Symmetry sectors of the t–J model on a tetrahedron

The bonds ⟨ij⟩ are 1–2, 1–3, 1–4, 2–3, 2–4, 3–4. N electrons, at most one to a site, hop with amplitude −t and interact by Σ J(Sᵢ·Sⱼ − nᵢnⱼ/4). Enclose the lowest eigenvalue E₀, and find its symmetry, for
  (a) N = 2; t = 2; J = 1
  (b) N = 2; t = 3; J = 2

(a) Label an empty site 0, and order the creation operators by site, ↑ before ↓. A symmetry relabels them, and reordering gives a sign. Take Sᶻ = 0, which every multiplet has. Split the 12 states by their signs under the site swap (1 2)(3 4), the site swap (1 3)(2 4) and ↑ ↔ ↓. In a sector, the amplitudes of a few configurations fix the rest, and each row below gives Hψ at one of them. Sector (+ + +) is empty.

Sector (+ + −), on ↑↓00, ↑0↓0, ↑00↓: [[−1, −4, −4], [−4, −1, −4], [−4, −4, −1]]. Its characteristic polynomial is x³ + 3x² − 45x + 81 = (x − 3)²(x + 9). The lowest root is −9.

Sector (+ − +), on ↑0↓0, ↑00↓: [[0, −4], [−4, 0]]. Each diagonal entry, less the sizes of the rest of its row, gives the start of a Gershgorin disc: −4, −4. So no level is below −4.

Sector (+ − −), on ↑↓00: one level, −1.

Sector (− + +), on ↑↓00, ↑00↓: [[0, −4], [−4, 0]]. Gershgorin's discs start at −4, −4. So no level is below −4.

Sector (− + −), on ↑0↓0: one level, −1.

Sector (− − +), on ↑↓00, ↑0↓0: [[0, −4], [−4, 0]]. Gershgorin's discs start at −4, −4. So no level is below −4.

Sector (− − −), on ↑00↓: one level, −1.

So E₀ = −9, in sector (+ + −). Every level of the other sectors is at least 5.00 higher. Under ↑ ↔ ↓, total spin S has the sign (−1)^(N/2 − S), and only S = 0 and 1 occur. The spin is 0.

(b) Split the 12 states by their signs under the site swap (1 2)(3 4), the site swap (1 3)(2 4) and ↑ ↔ ↓. Sector (+ + +) is empty.

Sector (+ + −), on ↑↓00, ↑0↓0, ↑00↓: [[−2, −6, −6], [−6, −2, −6], [−6, −6, −2]]. Its polynomial is x³ + 6x² − 96x + 224 = (x − 4)²(x + 14). The lowest root is −14.

Sector (+ − +), on ↑0↓0, ↑00↓: [[0, −6], [−6, 0]]. Gershgorin's discs start at −6, −6. So no level is below −6.

Sector (+ − −), on ↑↓00: one level, −2.

Sector (− + +), on ↑↓00, ↑00↓: [[0, −6], [−6, 0]]. Gershgorin's discs start at −6, −6. So no level is below −6.

Sector (− + −), on ↑0↓0: one level, −2.

Sector (− − +), on ↑↓00, ↑0↓0: [[0, −6], [−6, 0]]. Gershgorin's discs start at −6, −6. So no level is below −6.

Sector (− − −), on ↑00↓: one level, −2.

So E₀ = −14, in sector (+ + −). Every level of the other sectors is at least 8.00 higher. The spin is 0.